Free fermions in disguise: an open chain of eight spins with multi-spin terms

Each site has a spin ½ with Pauli matrices X, Y, Z, and a string is a product of these. Enclose the lowest eigenvalue E₀ of
  (a) H = −X₁ − Z₁X₂ − Z₁Z₂X₃ − Z₃X₄ − Z₃Z₄X₅ − Z₄Z₅X₆ − Z₆X₇ − Z₆Z₇X₈
  (b) H = −2X₁ − 2Z₁X₂ − 2Z₁Z₂X₃ − Z₃X₄ − 2Z₃Z₄X₅ − 2Z₄Z₅X₆ − Z₆X₇ − Z₆Z₇X₈
  (c) H = −2X₁ − Z₁X₂ − 2Z₁Z₂X₃ − 2Z₃X₄ − 3Z₃Z₄X₅ − 3Z₄Z₅X₆ − 2Z₆X₇ − 3Z₆Z₇X₈
  (d) H = −X₁ − 3Z₁X₂ − 2Z₁Z₂X₃ − Z₃X₄ − 3Z₃Z₄X₅ − 2Z₄Z₅X₆ − 2Z₆X₇ − 3Z₆Z₇X₈

Bounds, including intermediate ones, are rounded outwards (lower ones down, upper ones up). Percentages come from the rounded numbers as printed.

(a) A sum Σ aP of mutually anticommuting strings squares to Σ a², so it is at least −√(Σ a²). Splitting the terms into such groups,
  −X₁ − Z₁X₂ ≥ −√(1 + 1) = −√2
  −Z₁Z₂X₃ − Z₃X₄ − Z₃Z₄X₅ ≥ −√(1 + 1 + 1) = −√3
  −Z₄Z₅X₆ − Z₆X₇ − Z₆Z₇X₈ ≥ −√(1 + 1 + 1) = −√3
and E₀ ≥ −√2 − 2√3 ≥ −4.8784.

Among earlier terms, the j-th anticommutes with just those from number k on, where k = 1, 1, 3, 3, 4, 6, 6 for j = 2 to 8. As k never falls, the anticommutation graph is a unit interval graph, with no claw and no chordless cycle beyond triangles. By the theorem of Fendley and of Elman, Chapman and Flammia, the levels are then all the sums Σ ±ε, where the 1/ε² are the roots of Q(u), the sum over commuting subsets of terms of Π(−u·coefficient²). Let Qⱼ be Q for the first j terms. A subset either omits the j-th term or omits its neighbours. From Q₀ = 1,
  Q₁ = Q₀ − uQ₀ = 1 − u
  Q₂ = Q₁ − uQ₀ = 1 − 2u
  Q₃ = Q₂ − uQ₀ = 1 − 3u
  Q₄ = Q₃ − uQ₂ = 1 − 4u + 2u²
  Q₅ = Q₄ − uQ₂ = 1 − 5u + 4u²
  Q₆ = Q₅ − uQ₃ = 1 − 6u + 7u²
  Q₇ = Q₆ − uQ₅ = 1 − 7u + 12u² − 4u³
  Q₈ = Q₇ − uQ₅ = 1 − 8u + 17u² − 8u³
So x = ε² is a root of x³ − 8x² + 17x − 8:
  0.81 < ε < 0.82, where it goes from about −0.0076 to 0.12
  1.59 < ε < 1.6, where it goes from about 0.0052 to −0.13
  2.19 < ε < 2.2, where it goes from about −0.16 to 0.26

Hence E₀ ≥ −0.82 − 1.6 − 2.2 = −4.62 and E₀ ≤ −4.590, with a gap of at least 1.62 to the next distinct level. Numerically (uncertified) E₀ ≈ −4.5950, so the first bound was 6.2% too low.

(b) Grouping the terms,
  −2X₁ − 2Z₁X₂ − 2Z₁Z₂X₃ ≥ −√(4 + 4 + 4) = −2√3
  −Z₃X₄ − 2Z₃Z₄X₅ − 2Z₄Z₅X₆ ≥ −√(1 + 4 + 4) = −3
  −Z₆X₇ − Z₆Z₇X₈ ≥ −√(1 + 1) = −√2
and E₀ ≥ −3 − √2 − 2√3 ≥ −7.8784.

From Q₀ = 1,
  Q₁ = Q₀ − 4uQ₀ = 1 − 4u
  Q₂ = Q₁ − 4uQ₀ = 1 − 8u
  Q₃ = Q₂ − 4uQ₀ = 1 − 12u
  Q₄ = Q₃ − uQ₂ = 1 − 13u + 8u²
  Q₅ = Q₄ − 4uQ₂ = 1 − 17u + 40u²
  Q₆ = Q₅ − 4uQ₃ = 1 − 21u + 88u²
  Q₇ = Q₆ − uQ₅ = 1 − 22u + 105u² − 40u³
  Q₈ = Q₇ − uQ₅ = 1 − 23u + 122u² − 80u³
So x = ε² is a root of x³ − 23x² + 122x − 80:
  0.87 < ε < 0.88, where it goes from about −0.40 to 1.1
  2.6 < ε < 2.61, where it goes from about 2.6 to −0.12
  3.92 < ε < 3.93, where it goes from about −7.8 to 2.0

Hence E₀ ≥ −0.88 − 2.61 − 3.93 = −7.42 and E₀ ≤ −7.390, with a gap of at least 1.74 to the next distinct level. Numerically E₀ ≈ −7.4101, so the first bound was 6.3% too low.

(c) Grouping the terms,
  −2X₁ − Z₁X₂ ≥ −√(4 + 1) = −√5
  −2Z₁Z₂X₃ − 2Z₃X₄ − 3Z₃Z₄X₅ ≥ −√(4 + 4 + 9) = −√17
  −3Z₄Z₅X₆ − 2Z₆X₇ − 3Z₆Z₇X₈ ≥ −√(9 + 4 + 9) = −√22
and E₀ ≥ −√5 − √17 − √22 ≥ −11.0496.

From Q₀ = 1,
  Q₁ = Q₀ − 4uQ₀ = 1 − 4u
  Q₂ = Q₁ − uQ₀ = 1 − 5u
  Q₃ = Q₂ − 4uQ₀ = 1 − 9u
  Q₄ = Q₃ − 4uQ₂ = 1 − 13u + 20u²
  Q₅ = Q₄ − 9uQ₂ = 1 − 22u + 65u²
  Q₆ = Q₅ − 9uQ₃ = 1 − 31u + 146u²
  Q₇ = Q₆ − 4uQ₅ = 1 − 35u + 234u² − 260u³
  Q₈ = Q₇ − 9uQ₅ = 1 − 44u + 432u² − 845u³
So x = ε² is a root of x³ − 44x² + 432x − 845:
  1.61 < ε < 1.62, where it goes from about −3.4 to 3.8
  3.23 < ε < 3.24, where it goes from about 8.4 to −2.0
  5.55 < ε < 5.56, where it goes from about −60 to 3.6

Hence E₀ ≥ −1.62 − 3.24 − 5.56 = −10.42 and E₀ ≤ −10.390, with a gap of at least 3.22 to the next distinct level. Numerically E₀ ≈ −10.4123, so the first bound was 6.1% too low.

(d) Grouping the terms,
  −X₁ − 3Z₁X₂ ≥ −√(1 + 9) = −√10
  −2Z₁Z₂X₃ − Z₃X₄ − 3Z₃Z₄X₅ ≥ −√(4 + 1 + 9) = −√14
  −2Z₄Z₅X₆ − 2Z₆X₇ − 3Z₆Z₇X₈ ≥ −√(4 + 4 + 9) = −√17
and E₀ ≥ −√10 − √14 − √17 ≥ −11.0271.

From Q₀ = 1,
  Q₁ = Q₀ − uQ₀ = 1 − u
  Q₂ = Q₁ − 9uQ₀ = 1 − 10u
  Q₃ = Q₂ − 4uQ₀ = 1 − 14u
  Q₄ = Q₃ − uQ₂ = 1 − 15u + 10u²
  Q₅ = Q₄ − 9uQ₂ = 1 − 24u + 100u²
  Q₆ = Q₅ − 4uQ₃ = 1 − 28u + 156u²
  Q₇ = Q₆ − 4uQ₅ = 1 − 32u + 252u² − 400u³
  Q₈ = Q₇ − 9uQ₅ = 1 − 41u + 468u² − 1300u³
So x = ε² is a root of x³ − 41x² + 468x − 1300:
  2.02 < ε < 2.03, where it goes from about −5.1 to 2.3
  3.68 < ε < 3.69, where it goes from about 2.2 to −4.6
  4.82 < ε < 4.83, where it goes from about −17 to 0.65

Hence E₀ ≥ −2.03 − 3.69 − 4.83 = −10.55 and E₀ ≤ −10.520, with a gap of at least 4.04 to the next distinct level. Numerically E₀ ≈ −10.5398, so the first bound was 4.6% too low.